# Anderson's bound from overlapping clusters, with boundary terms: one C–C π bond and one C–C σ bond of crotonaldehyde

Crotonaldehyde (C₄H₆O, SMILES C/C=C/C=O, with its heavy atoms numbered from the left). Bond lengths in Å: C1–C2 1.48; C2–C3 1.33. We keep 4 electrons in 4 atom-centred combinations of RHF/6-31G orbitals, and freeze the other 34. They are 1 = p(C2), 2 = p(C3), 3 = sp(C1→C2), 4 = sp(C2→C1). Only the Coulomb integrals (pp|qq) and the larger exchange integrals (pq|pq) are kept, and the mean field of the others is included in h.

H = Σ h_pq E_pq + ½ Σ (pq|rs) (E_pq E_rs − δ_qr E_ps), where E_pq = a†_p↑ a_q↑ + a†_p↓ a_q↓. It is defined by these rounded integrals, in units of 10 millihartree, with h_pq = h_qp and (pq|rs) = (qp|rs) = (rs|pq). Any others are zero.
h11 = −162, h22 = −129, h33 = −153, h44 = −185, h12 = −17, h34 = −46
(11|11) = 60, (11|22) = 33, (11|33) = 37, (11|44) = 61, (22|22) = 59, (22|33) = 23, (22|44) = 31, (33|33) = 79, (33|44) = 50, (44|44) = 83
(14|14) = 7

Proved bounds are rounded outwards, and the gaps between them come from the printed numbers. Means, estimates and other approximate numbers below are rounded one at a time, so a list of them can miss its exact total in the last digit, and one that shows as zero may just be small. The bounds and gains that are used to compare choices come from unrounded coefficients, so a proof with rounded ones can differ from them. Choices that are combined are tuned again together, so their gains do not simply add.

The aim is to bound the lowest energy E of 4 electrons from below. If H is a sum of terms H_c on small clusters, and each has the lowest level e_c, then every H_c − e_c is a sum of squares, and E ≥ Σ e_c. Let z1 = E_11 − 1 be the excess of electrons in orbital 1, S1 its spin, T12 = E_12 + E_21 a hop and P12 = (E_12² + E_21²)/2 a pair hop, and so on.

## A trial state

For an upper bound use a Gutzwiller state ψ. Start from the determinant with these molecular orbitals, given as unnormalized combinations of orbitals 1 to 4:
two electrons in each of (17, 20, 0, 0) and (0, 0, 19, 20)
Expand it in occupations of the original orbitals, and multiply each term by g_p for every doubly occupied p, with g = (0.7, 0.7, 0.85, 0.85).
Summing exactly over its determinants gives ⟨z⟩ ≈ (−0.11, 0.11, −0.04, 0.04) and E ≤ −498.94.

## Making H short-ranged

Choose a few clusters so that every hop and exchange integral lies in one, preferring those whose couplings are strong and share an orbital: A = {1, 2, 4} and B = {1, 3, 4}. We allow at most four clusters of three orbitals, and stop sooner if an extra one would add little in that respect.
In terms of the z, H has the constant −397.5, the linear terms −4.5 z1 − 12.5 z2 − 3.5 z3 − 5 z4, and the repulsion ½ Σ J_pq z_p z_q, with J_pq = (pp|qq) − ½ (pq|pq) for p ≠ q and J_pp = (pp|pp). An exchange integral also contributes (pq|pq)(P_pq − 2 S_p·S_q). The repulsion reaches beyond the clusters, so split it into a part that fits inside them and a long-ranged part W(z) that is a sum of squares when the charges add up to zero. The more is kept inside, the less is lost with W. Tuned numerically for clusters that share each term equally, and rounded, the part inside is
1.9 z1² + 27.2 z2² + 6.5 z3² − 0.4 z4² + 2.7 z1 z2 − 11 z1 z3 + 0.7 z1 z4 − 0.9 z2 z4 − 24.8 z3 z4
Exact elimination shows that the rest, W, is nonnegative for charges that add up to zero. So W(z − m) ≥ 0 for m = (−0.1, 0.1, 0, 0), which is near ⟨z⟩ and has the same sum as z. Dropping that square leaves W(z) − W(z − m), which has at most a constant and terms that are linear in z. Since Σ z = 0, we can also take a tuned chemical potential μ = −7.8 from every linear term and put it in the constant, which matters because the number of electrons in a cluster is not fixed. Then
H ≥ −397.501 + 0.71 z1 − 7.27 z2 + 1.8 z3 + 0.31 z4 + 1.9 z1² + 27.2 z2² + 6.5 z3² − 0.4 z4² + 2.7 z1 z2 − 11 z1 z3 + 0.7 z1 z4 − 0.9 z2 z4 − 24.8 z3 z4 − 17 T12 − 14 S1·S4 + 7 P14 − 46 T34

## Equal shares

Divide each term about equally among the clusters that contain it:
HA = 0.4 z1 − 7.27 z2 + 0.2 z4 + 0.9 z1² + 27.2 z2² − 0.2 z4² + 2.7 z1 z2 − 17 T12 + 0.3 z1 z4 − 7 S1·S4 + 3.5 P14 − 0.9 z2 z4
HB = 0.31 z1 + 1.8 z3 + 0.11 z4 + z1² + 6.5 z3² − 0.2 z4² − 11 z1 z3 + 0.4 z1 z4 − 7 S1·S4 + 3.5 P14 − 24.8 z3 z4 − 46 T34

| cluster | lowest level, rounded down, with its three best numbers of electrons |
| --- | --- |
| A | −24.3 with 2 (singlet); −24.21 with 3 (doublet); −24.18 with 4 (singlet) |
| B | −77.77 with 2 (singlet); −77.84 with 3 (doublet); −76.85 with 4 (singlet) |

So E ≥ −397.501 − 24.3 − 77.84 = −499.641.

## Where the clusters disagree

The bound can be low because we dropped a square, or because the separate ground states of the clusters fail to fit together into one state of all the electrons. To fit, they must at least agree about the orbitals that they share. We compare seven types of operator on those orbitals: charges, squared charges, products of charges, hops, spin couplings, pair hops and hops times charges, by which we mean (z_p + z_q) T_pq. Here are the means in those ground states, for up to three operators of each type, on which they differ most.

| operator | in each cluster | in ψ |
| --- | --- | --- |
| z1 | −0.09 in A, 0.00 in B | −0.11 |
| z4 | −1.00 in A, 0.01 in B | 0.04 |
| z1² | 0.33 in A, 0.00 in B | 0.34 |
| z4² | 1.00 in A, 0.42 in B | 0.42 |
| z1 z4 | 0.08 in A, 0.00 in B | 0.00 |

Adding x times an operator to one cluster and taking it from another leaves the sum unchanged. To first order it raises the bound by x times the difference of the means, so it should be added where its mean is larger. But that holds only until another level of a cluster becomes its lowest, which can be almost at once, as tuning μ tends to leave two levels nearly tied. So the means are only a guide. Even operators that aren't in H can be moved.

Here is the bound when some types of operator may be moved in the best way, with μ and the split of the repulsion tuned again each time (computed, not proved). With exactly equal shares it is about −499.46, and all the types together would give about −499.27. To find which of them matter, add them one at a time, best first. Stop at four, or once all the rest would gain less than 1 millihartree or 8% of the remaining gap to the upper bound. Besides rounding, two things can make a proof fall short of these bounds: its tuning favours small coefficients, and leaves W a safety margin.

Alone: charges, −499.31; squared charges, −499.46; products of charges, −499.46; hops, −499.46; spin couplings, −499.42; pair hops, −499.46; hops times charges, −499.46. Take the charges.

## A second bound

Tuned again for that choice, and rounded, the part inside is
0.5 z1² + 22.9 z2² + 9.6 z3² − 0.2 z4² − 3 z1 z2 − 8.8 z1 z3 − 3.7 z2 z4 − 21.5 z3 z4
Exact elimination shows that the new W is also nonnegative for charges that add up to zero. With the same m, and μ = −8.1,
H ≥ −397.501 + 1.3 z1 − 6.68 z2 + 2.32 z3 + 0.82 z4 + 0.5 z1² + 22.9 z2² + 9.6 z3² − 0.2 z4² − 3 z1 z2 − 8.8 z1 z3 − 3.7 z2 z4 − 21.5 z3 z4 − 17 T12 − 14 S1·S4 + 7 P14 − 46 T34

Letting the charges move, and rounding, gives
HA = 1.4 z1 − 6.68 z2 + 0.4 z4 + 0.3 z1² + 22.9 z2² − 0.1 z4² − 3 z1 z2 − 17 T12 − 7 S1·S4 + 3.5 P14 − 3.7 z2 z4
HB = −0.1 z1 + 2.32 z3 + 0.42 z4 + 0.2 z1² + 9.6 z3² − 0.1 z4² − 8.8 z1 z3 − 7 S1·S4 + 3.5 P14 − 21.5 z3 z4 − 46 T34

| cluster | lowest level, rounded down, with its three best numbers of electrons |
| --- | --- |
| A | −24 with 2 (singlet); −23.99 with 3 (doublet); −24.02 with 4 (singlet) |
| B | −77.98 with 2 (singlet); −77.88 with 3 (doublet); −77.92 with 4 (singlet) |

So E ≥ −397.501 − 24.02 − 77.98 = −499.501.

The lower bound is at most 0.57 below the upper bound. Evaluating each nonnegative part in ψ shows where that slack lies.

| part | slack |
| --- | --- |
| the dropped square W(z − m) | 0.07 |
| cluster A, above its lowest level | 0.22 |
| cluster B, above its lowest level | 0.26 |
| rounding of the total and of the rows above | 0.02 |

## Result

So, rounding outwards, −499.51 ≤ E ≤ −498.94 is proved for this Hamiltonian. The window is 0.57 wide (about 5.7 millihartree). Diagonalizing in floating point gives E ≈ −499.27, which isn't part of the proof.

# The same method for one C–C π bond and one C–C σ bond of crotonaldehyde with its C1–C2 bond stretched to 1.75 Å

Crotonaldehyde (C₄H₆O, SMILES C/C=C/C=O, with its heavy atoms numbered from the left), with its C1–C2 bond stretched from 1.48 to 1.75 Å. Bond lengths in Å: C2–C3 1.33. We keep 4 electrons in 4 atom-centred combinations of RHF/6-31G orbitals, and freeze the other 34. They are 1 = p(C2), 2 = p(C3), 3 = sp(C1→C2), 4 = sp(C2→C1). Only the Coulomb integrals (pp|qq) and the larger exchange integrals (pq|pq) are kept, and the mean field of the others is included in h.

H = Σ h_pq E_pq + ½ Σ (pq|rs) (E_pq E_rs − δ_qr E_ps), where E_pq = a†_p↑ a_q↑ + a†_p↓ a_q↓. It is defined by these rounded integrals, in units of 10 millihartree, with h_pq = h_qp and (pq|rs) = (qp|rs) = (rs|pq). Any others are zero.
h11 = −158, h22 = −127, h33 = −140, h44 = −178, h12 = −16, h34 = −30
(11|11) = 60, (11|22) = 33, (11|33) = 32, (11|44) = 59, (22|22) = 59, (22|33) = 21, (22|44) = 31, (33|33) = 72, (33|44) = 43, (44|44) = 77
(14|14) = 6

The aim is to bound the lowest energy E of 4 electrons from below.

## A trial state

For an upper bound use a Gutzwiller state ψ. Start from the determinant with these molecular orbitals, given as unnormalized combinations of orbitals 1 to 4:
two electrons in each of (9, 10, 0, 0) and (0, 0, 1, 1)
Expand it in occupations of the original orbitals, and multiply each term by g_p for every doubly occupied p, with g = (0.7, 0.7, 0.8, 0.8).
Summing exactly over its determinants gives ⟨z⟩ ≈ (−0.07, 0.07, 0.00, 0.00) and E ≤ −454.79.

## Making H short-ranged

Choose a few clusters so that every hop and exchange integral lies in one, preferring those whose couplings are strong and share an orbital: A = {1, 2, 4} and B = {1, 3, 4}. We allow at most four clusters of three orbitals, and stop sooner if an extra one would add little in that respect.
In terms of the z, H has the constant −387, the linear terms −7 z1 − 12.5 z2 − 8 z3 − 9.5 z4, and the repulsion ½ Σ J_pq z_p z_q, with J_pq = (pp|qq) − ½ (pq|pq) for p ≠ q and J_pp = (pp|pp). An exchange integral also contributes (pq|pq)(P_pq − 2 S_p·S_q). The repulsion reaches beyond the clusters, so split it into a part that fits inside them and a long-ranged part W(z) that is a sum of squares when the charges add up to zero. Tuned numerically for clusters that share each term equally, and rounded, the part inside is
4.1 z1² + 23.7 z2² + 10.1 z3² − 0.1 z4² + 1.4 z1 z2 − 8.3 z1 z3 + 3 z1 z4 − 2.7 z2 z4 − 21.4 z3 z4
Exact elimination shows that the rest, W, is nonnegative for charges that add up to zero. So W(z − m) ≥ 0 for m = (−0.1, 0.1, 0, 0), which is near ⟨z⟩ and has the same sum as z. Dropping that square leaves W(z) − W(z − m), which has at most a constant and terms that are linear in z. Since Σ z = 0, we can also take a tuned chemical potential μ = −11.9 from every linear term and put it in the constant, which matters because the number of electrons in a cluster is not fixed. Then
H ≥ −387.001 + 2.88 z1 − 2.6 z2 + 1.97 z3 + 0.47 z4 + 4.1 z1² + 23.7 z2² + 10.1 z3² − 0.1 z4² + 1.4 z1 z2 − 8.3 z1 z3 + 3 z1 z4 − 2.7 z2 z4 − 21.4 z3 z4 − 16 T12 − 12 S1·S4 + 6 P14 − 30 T34

## Equal shares

Divide each term about equally among the clusters that contain it:
HA = 1.4 z1 − 2.6 z2 + 0.2 z4 + 2 z1² + 23.7 z2² − 0.1 z4² + 1.4 z1 z2 − 16 T12 + 1.5 z1 z4 − 6 S1·S4 + 3 P14 − 2.7 z2 z4
HB = 1.48 z1 + 1.97 z3 + 0.27 z4 + 2.1 z1² + 10.1 z3² − 8.3 z1 z3 + 1.5 z1 z4 − 6 S1·S4 + 3 P14 − 21.4 z3 z4 − 30 T34

| cluster | lowest level, rounded down, with its three best numbers of electrons |
| --- | --- |
| A | −22.41 with 2 (singlet); −22.37 with 3 (doublet); −22.5 with 4 (singlet) |
| B | −46.35 with 2 (singlet); −46.39 with 3 (doublet); −43.07 with 4 (singlet) |

So E ≥ −387.001 − 22.5 − 46.39 = −455.891.

## Where the clusters disagree

The bound can be low because we dropped a square, or because the separate ground states of the clusters fail to fit together into one state of all the electrons. Here are the means in those ground states, for up to three operators of each type, on which they differ most.

| operator | in each cluster | in ψ |
| --- | --- | --- |
| z1 | −0.12 in A, 0.00 in B | −0.07 |
| z4 | 1.00 in A, 0.02 in B | 0.00 |
| z1² | 0.34 in A, 0.00 in B | 0.33 |
| z4² | 1.00 in A, 0.37 in B | 0.39 |
| z1 z4 | −0.12 in A, 0.00 in B | 0.00 |
| S1·S4 | 0.00 in A, 0.03 in B | 0.00 |
| P14 | −0.03 in A, 0.00 in B | 0.00 |

Here is the bound when some types of operator may be moved in the best way, with μ and the split of the repulsion tuned again each time (computed, not proved). With exactly equal shares it is about −455.70, and all the types together would give about −455.25.

Alone: charges, −455.27; squared charges, −455.70; products of charges, −455.70; hops, −455.70; spin couplings, −455.68; pair hops, −455.70; hops times charges, −455.70. Take the charges.

## A second bound

Tuned again for that choice, and rounded, the part inside is
0.7 z1² + 20 z2² + 12.8 z3² + 0.1 z4² − 5.8 z1 z2 − 8.8 z1 z3 − 5.2 z2 z4 − 18.6 z3 z4
Exact elimination shows that the new W is also nonnegative for charges that add up to zero. With the same m, and μ = −8.7,
H ≥ −387 − 0.28 z1 − 5.78 z2 − 1.28 z3 − 2.78 z4 + 0.7 z1² + 20 z2² + 12.8 z3² + 0.1 z4² − 5.8 z1 z2 − 8.8 z1 z3 − 5.2 z2 z4 − 18.6 z3 z4 − 16 T12 − 12 S1·S4 + 6 P14 − 30 T34

Letting the charges move, and rounding, gives
HA = −0.1 z1 − 5.78 z2 + 0.4 z4 + 0.3 z1² + 20 z2² + 0.1 z4² − 5.8 z1 z2 − 16 T12 − 6 S1·S4 + 3 P14 − 5.2 z2 z4
HB = −0.18 z1 − 1.28 z3 − 3.18 z4 + 0.4 z1² + 12.8 z3² − 8.8 z1 z3 − 6 S1·S4 + 3 P14 − 18.6 z3 z4 − 30 T34

| cluster | lowest level, rounded down, with its three best numbers of electrons |
| --- | --- |
| A | −21.84 with 2 (singlet); −21.91 with 3 (doublet); −21.86 with 4 (singlet) |
| B | −46.34 with 2 (singlet); −46.43 with 3 (doublet); −46.38 with 4 (singlet) |

So E ≥ −387 − 21.91 − 46.43 = −455.34.

The lower bound is at most 0.55 below the upper bound.

| part | slack |
| --- | --- |
| the dropped square W(z − m) | 0.00 |
| cluster A, above its lowest level | 0.25 |
| cluster B, above its lowest level | 0.29 |
| rounding of the total and of the rows above | 0.01 |

## Result

So −455.34 ≤ E ≤ −454.79 is proved for this Hamiltonian. The window is 0.55 wide (about 5.5 millihartree). Diagonalizing in floating point gives E ≈ −455.25, which isn't part of the proof.

# The same method for one C–C π bond and one C–C σ bond of crotonaldehyde with its C1–C2 bond stretched to 2.10 Å

Crotonaldehyde (C₄H₆O, SMILES C/C=C/C=O, with its heavy atoms numbered from the left), with its C1–C2 bond stretched from 1.48 to 2.10 Å. Bond lengths in Å: C2–C3 1.33. We keep 4 electrons in 4 atom-centred combinations of RHF/6-31G orbitals, and freeze the other 34. They are 1 = p(C2), 2 = p(C3), 3 = sp(C1→C2), 4 = sp(C2→C1). Only the Coulomb integrals (pp|qq) and the larger exchange integrals (pq|pq) are kept, and the mean field of the others is included in h.

H = Σ h_pq E_pq + ½ Σ (pq|rs) (E_pq E_rs − δ_qr E_ps), where E_pq = a†_p↑ a_q↑ + a†_p↓ a_q↓. It is defined by these rounded integrals, in units of 10 millihartree, with h_pq = h_qp and (pq|rs) = (qp|rs) = (rs|pq). Any others are zero.
h11 = −152, h22 = −125, h33 = −124, h44 = −168, h12 = −16, h34 = −18
(11|11) = 60, (11|22) = 33, (11|33) = 28, (11|44) = 56, (22|22) = 60, (22|33) = 19, (22|44) = 30, (33|33) = 66, (33|44) = 36, (44|44) = 70
(14|14) = 5

The aim is to bound the lowest energy E of 4 electrons from below.

## A trial state

For an upper bound use a Gutzwiller state ψ. Start from the determinant with these molecular orbitals, given as unnormalized combinations of orbitals 1 to 4:
two electrons in each of (9, 10, 0, 0) and (0, 0, 9, 10)
Expand it in occupations of the original orbitals, and multiply each term by g_p for every doubly occupied p, with g = (0.65, 0.65, 0.65, 0.65).
Summing exactly over its determinants gives ⟨z⟩ ≈ (−0.06, 0.06, −0.06, 0.06) and E ≤ −414.52.

## Making H short-ranged

Choose a few clusters so that every hop and exchange integral lies in one, preferring those whose couplings are strong and share an orbital: A = {1, 2, 4} and B = {1, 3, 4}. We allow at most four clusters of three orbitals, and stop sooner if an extra one would add little in that respect.
In terms of the z, H has the constant −369.5, the linear terms −7.5 z1 − 13 z2 − 8 z3 − 13.5 z4, and the repulsion ½ Σ J_pq z_p z_q, with J_pq = (pp|qq) − ½ (pq|pq) for p ≠ q and J_pp = (pp|pp). An exchange integral also contributes (pq|pq)(P_pq − 2 S_p·S_q). The repulsion reaches beyond the clusters, so split it into a part that fits inside them and a long-ranged part W(z) that is a sum of squares when the charges add up to zero. Tuned numerically for clusters that share each term equally, and rounded, the part inside is
3.9 z1² + 20.3 z2² + 19.1 z3² + 4.4 z4² − 2.7 z1 z2 − 7.2 z1 z3 + 2.1 z1 z4 − 5.3 z2 z4 − 8.4 z3 z4
Exact elimination shows that the rest, W, is nonnegative for charges that add up to zero. So W(z − m) ≥ 0 for m = (−0.1, 0.1, −0.1, 0.1), which is near ⟨z⟩ and has the same sum as z. Dropping that square leaves W(z) − W(z − m), which has at most a constant and terms that are linear in z. Since Σ z = 0, we can also take a tuned chemical potential μ = −10.1 from every linear term and put it in the constant, which matters because the number of electrons in a cluster is not fixed. Then
H ≥ −369.503 + 2.57 z1 − 2.9 z2 + 2.14 z3 − 3.33 z4 + 3.9 z1² + 20.3 z2² + 19.1 z3² + 4.4 z4² − 2.7 z1 z2 − 7.2 z1 z3 + 2.1 z1 z4 − 5.3 z2 z4 − 8.4 z3 z4 − 16 T12 − 10 S1·S4 + 5 P14 − 18 T34

## Equal shares

Divide each term about equally among the clusters that contain it:
HA = 1.3 z1 − 2.9 z2 − 1.7 z4 + 1.9 z1² + 20.3 z2² + 2.2 z4² − 2.7 z1 z2 − 16 T12 + 1.1 z1 z4 − 5 S1·S4 + 2.5 P14 − 5.3 z2 z4
HB = 1.27 z1 + 2.14 z3 − 1.63 z4 + 2 z1² + 19.1 z3² + 2.2 z4² − 7.2 z1 z3 + z1 z4 − 5 S1·S4 + 2.5 P14 − 8.4 z3 z4 − 18 T34

| cluster | lowest level, rounded down, with its three best numbers of electrons |
| --- | --- |
| A | −18.05 with 2 (singlet); −22.14 with 3 (doublet); −22.19 with 4 (singlet) |
| B | −24.23 with 2 (singlet); −24.3 with 3 (doublet); −20.97 with 4 (singlet) |

So E ≥ −369.503 − 22.19 − 24.3 = −415.993.

## Where the clusters disagree

The bound can be low because we dropped a square, or because the separate ground states of the clusters fail to fit together into one state of all the electrons. Here are the means in those ground states, for up to three operators of each type, on which they differ most.

| operator | in each cluster | in ψ |
| --- | --- | --- |
| z1 | −0.15 in A, 0.00 in B | −0.06 |
| z4 | 1.00 in A, 0.04 in B | 0.06 |
| z1² | 0.35 in A, 0.00 in B | 0.30 |
| z4² | 1.00 in A, 0.31 in B | 0.30 |
| z1 z4 | −0.15 in A, 0.00 in B | 0.00 |
| S1·S4 | 0.00 in A, 0.05 in B | 0.00 |
| P14 | −0.03 in A, 0.00 in B | 0.00 |

Here is the bound when some types of operator may be moved in the best way, with μ and the split of the repulsion tuned again each time (computed, not proved). With exactly equal shares it is about −415.86, and all the types together would give about −414.94.

Alone: charges, −414.94; squared charges, −415.86; products of charges, −415.86; hops, −415.86; spin couplings, −415.86; pair hops, −415.86; hops times charges, −415.86. Take the charges.

## A second bound

Tuned again for that choice, and rounded, the part inside is
0.5 z1² + 17.3 z2² + 16.1 z3² + 0.4 z4² − 9.2 z1 z2 − 7.8 z1 z3 − 6.7 z2 z4 − 15.4 z3 z4
Exact elimination shows that the new W is also nonnegative for charges that add up to zero. With the same m, and μ = −9,
H ≥ −369.501 + 1.59 z1 − 3.91 z2 + 1.08 z3 − 4.4 z4 + 0.5 z1² + 17.3 z2² + 16.1 z3² + 0.4 z4² − 9.2 z1 z2 − 7.8 z1 z3 − 6.7 z2 z4 − 15.4 z3 z4 − 16 T12 − 10 S1·S4 + 5 P14 − 18 T34

Letting the charges move, and rounding, gives
HA = 2.1 z1 − 3.91 z2 + 0.5 z4 + 0.3 z1² + 17.3 z2² + 0.2 z4² − 9.2 z1 z2 − 16 T12 − 5 S1·S4 + 2.5 P14 − 6.7 z2 z4
HB = −0.51 z1 + 1.08 z3 − 4.9 z4 + 0.2 z1² + 16.1 z3² + 0.2 z4² − 7.8 z1 z3 − 5 S1·S4 + 2.5 P14 − 15.4 z3 z4 − 18 T34

| cluster | lowest level, rounded down, with its three best numbers of electrons |
| --- | --- |
| A | −21.63 with 2 (singlet); −21.66 with 3 (doublet); −21.69 with 4 (singlet) |
| B | −23.86 with 2 (singlet); −23.81 with 3 (doublet); −23.85 with 4 (singlet) |

So E ≥ −369.501 − 21.69 − 23.86 = −415.051.

The lower bound is at most 0.54 below the upper bound.

| part | slack |
| --- | --- |
| the dropped square W(z − m) | 0.03 |
| cluster A, above its lowest level | 0.25 |
| cluster B, above its lowest level | 0.24 |
| rounding of the total and of the rows above | 0.02 |

## Result

So, rounding outwards, −415.06 ≤ E ≤ −414.52 is proved for this Hamiltonian. The window is 0.54 wide (about 5.4 millihartree). Diagonalizing in floating point gives E ≈ −414.94, which isn't part of the proof.